Weighted cluster bounds for the Hubbard model on the kagome lattice at n = 1

Spin-½ electrons move on an infinite two-dimensional lattice with sites A, B and C in each cell. Each cell's bonds, with the far end's cell offset in brackets, are A–B, A–C, B–C, B–A(1,0), C–A(0,1), B–C(1,−1). Each site has four bonds.

  H = −Σ_bonds t T_ij + Σ_sites U d_i,

with T_ij = Σ_σ (c†_iσ c_jσ + h.c.), n_i = n_i↑ + n_i↓ and d_i = n_i↑ n_i↓. Here t = 1 and U = 1. There is n = 1 electron per site, and e is the ground-state energy per site. How well do clusters of 2 to 9 sites, and stars, bound e from below?

Bounds are rounded outwards (lower ones down, upper ones up), and levels are rounded down unless marked “about”. Unless stated otherwise, gaps and percentages come from the printed numbers.

Single bonds. Sharing each site's terms equally among its bonds writes H as a sum of two-site operators h.
  6 per cell: h = −T_12 + 0.25(d_1 + d_2). Its covalent and even ionic singlets form [[0, −2], [−2, 0.25]]. With N = 0 to 4 electrons the lowest levels are 0, −1, 0.125 − 0.125√257 ≥ −1.8790, −0.75 and 0.5.
A bond holds N = 2 on average, and that level lies on the levels' lower convex hull, so e ≥ 2 × [−1.879] = −3.7580.

Stars. Give each site its own terms, with μ = 0.5, and half of each of its bonds. Its neighbours then enter through a single orbital 2, with hopping ½√(Σt²).
  Σt² = 4 × 1², so h = −T_12 + d_1 − 0.5 n_1, with lowest levels 0, −0.25 − 0.25√17 ≥ −1.2808, −0.25 − 0.25√65 ≥ −2.2656, −0.25 − 0.25√17 ≥ −1.2808 and 0 for N = 0 to 4.
So e ≥ [3 × (−2.2656) + 0.5 × 3]/3 = −1.7656.

Upper bounds come from trial states. Uncorrelated sites, filled at random so as to minimize just the on-site terms, have energy 0. A Hartree–Fock state with no appreciable local spins and about equal densities on all sites gives e ≤ −1.4786. Separate strips holding 8/9 of the bonds, in matrix-product states of bond dimension 50, give e ≤ −1.3076. A gap is the distance from a lower bound to −1.4786, relative to the energy 1.4786 gained over the uncorrelated sites.

Anderson's clusters. Averaging a ground state over the lattice's symmetries keeps its energy and gives equivalent terms equal means. All sites are equivalent. So if a cluster operator h has the same total coefficient, for each type of term, as one cell of H − μ Σ n_i, then 3e − 3μ = ⟨h⟩, which is at least the lowest level λ of h over all sectors of particle number and Sᶻ. Each bound has its own best μ, and a cluster's means refer to a mixture of the lowest states of h with the right density. The table gives the lower bound on e when each total is shared equally, and when the shares are optimized. Sites are named by position, so B10 is site B of cell (1,0).
row | sites | shape | bonds | largest sector | equal weights | optimized | gap | seconds
(a) | A00 B00 C00 | triangle | 3 | 9 | −1.7874 | −1.7874 | 21% | <0.1
(b) | A00 B00 C00 A01 | triangle, one dangling site | 4 | 36 | −2.2222 | −1.7847 | 21% | 0.1
(c) | A01 B01 C01 C10 A11 | two triangles | 6 | 100 | −1.8090 | −1.7651 | 19% | 0.1
(d) | A01 B01 C01 A02 C10 A11 | two triangles, one dangling site | 7 | 400 | −2.0288 | −1.7644 | 19% | 0.8
(e) | A01 B01 C01 A10 B10 C10 A11 | three triangles | 9 | 1225 | −1.7978 | −1.7242 | 17% | 1
(f) | A01 B01 C01 A02 B02 C10 A11 C11 | two triangles, 6-ring | 10 | 4900 | −1.9761 | −1.7634 | 19% | 11
(g) | A01 B01 C01 A02 C10 A11 B11 C11 | three triangles, one dangling site | 10 | 4900 | −1.9518 | −1.7240 | 17% | 10
(h) | A01 B01 C01 A10 B10 C10 A11 B11 C11 | four triangles | 12 | 15876 | −1.7527 | −1.6200 | 9.6% | 27
With equal weights (b), (c), (d), (e), (f) and (g) each lose to some smaller cluster. Optimized, (e) with 7 sites beats every equal-weight row.

Number the sites as listed, from 1. Row (b) has bonds 12 13 23 34. Its optimized weights, at μ = 2.33, round to
  h = −1.98 T_12 − 3.99(T_13 + T_23)/2 − 0.03 T_34 + 1.95(d_1 + d_2)/2 + 1.07 d_3 − 0.02 d_4 − 4.63(n_1 + n_2)/2 − 2.37 n_3 + 0.01 n_4.
With 0, 1, 2, … electrons the lowest levels are about 0.00, −6.31, −12.310, −12.340, −12.348, −12.349, −12.308, −11.67, −10.98. The proved minimum gives e ≥ [−12.3495 + 2.33 × 3]/3 = −1.7865. A separate certificate, not shown, has less rounded coefficients, and its own minimum over all particle numbers gives −1.7847.

Row (c) has bonds 12 13 23 24 25 45. Its optimized weights, at μ = 0.76, round to
  h = −5.71(T_12 + T_23 + T_24 + T_25)/4 − 0.29(T_13 + T_45)/2 + 0.5(d_1 + d_3 + d_4 + d_5)/4 + 2.5 d_2 − 0.76(n_1 + n_3 + n_4 + n_5)/4 − 1.52 n_2.
The levels are about 0.00, −3.84, −6.97, −7.29, −7.579, −7.575, −7.572, −7.51, −7.44, −4.86, −1.56. The proved minimum gives e ≥ [−7.5786 + 0.76 × 3]/3 = −1.7662. A separate certificate with less rounded coefficients gives −1.7651.

Row (d) has bonds 12 13 23 25 26 34 56. Its optimized weights, at μ = 1.01, round to
  h = −1.47 T_12 − 0.44 T_13 − 1.49 T_23 − 2.41(T_25 + T_26)/2 − 0.05 T_34 − 0.14 T_56 + 0.26 d_1 + 2.17 d_2 + 0.33 d_3 + 0.01 d_4 + 0.23(d_5 + d_6)/2 − 0.49 n_1 − 1.63 n_2 − 0.55 n_3 + 0.01 n_4 − 0.37(n_5 + n_6)/2.
The levels are about 0.00, −3.92, −7.24, −7.79, −8.308, −8.322, −8.324, −8.325, −8.27, −8.19, −8.01, −5.84, −3.06. The proved minimum gives e ≥ [−8.3247 + 1.01 × 3]/3 = −1.7649. A separate certificate with less rounded coefficients gives −1.7644.

Row (e) has bonds 12 13 23 26 27 45 46 56 67. In its certificate, at μ = 1.25, h is the sum over rows of the coefficient times the average of the operators.
operators | equal share | mean at equal shares (uncertified) | optimized coefficient, rounded
T_ij, total −6:
  T_12, T_23, T_46, T_56 | 4/9 | 0.92 | −3.66
  T_13, T_45 | 2/9 | 1.13 | −0.87
  T_26 | 1/9 | 0.77 | −0.98
  T_27, T_67 | 2/9 | 1.20 | −0.49
d_i, total 3:
  d_1, d_3, d_4, d_5 | 4/7 | 0.25 | 0.51
  d_2, d_6 | 2/7 | 0.16 | 2.37
  d_7 | 1/7 | 0.27 | 0.12
n_i, total −3.75:
  n_1, n_3, n_4, n_5 | 4/7 | 1.07 | −1.93
  n_2, n_6 | 2/7 | 0.83 | −1.94
  n_7 | 1/7 | 1.08 | 0.12
The levels are about 0.00, −2.85, −5.48, −7.19, −8.84, −8.902, −8.924, −8.924, −8.921, −8.86, −8.79, −8.35, −7.85, −6.33, −4.50. The proved minimum gives e ≥ [−8.9239 + 1.25 × 3]/3 ≥ −1.7247. A separate certificate with less rounded coefficients gives −1.7242. Equal weights let ⟨T_27⟩ exceed ⟨T_26⟩ by 0.43, and the optimum brings both to about 0.97.

Reweighting (e) gains 0.0736, or 23% of its gap at equal weights. By the unrounded bounds of separate runs, reweighting only T_ij gives 64% of that gain, only n_i gives 45% and only d_i gives 23%. Reweighting all but T_ij gives 50%, all but n_i gives 80% and all but d_i gives 88%.

The gap 0.2456 of (e) splits among the terms of H by the difference of their uncertified means:
term | coefficient per site | mean in the bound | in the best trial state | part of the gap
T_ij | −2 | 0.973 | 0.864 | 0.218
d_i | 1 | 0.222 | 0.250 | 0.028

Result: −1.6200 ≤ e ≤ −1.4786, a gap of 9.6%. The lower bound comes from row (h), by a separate certificate that is not shown.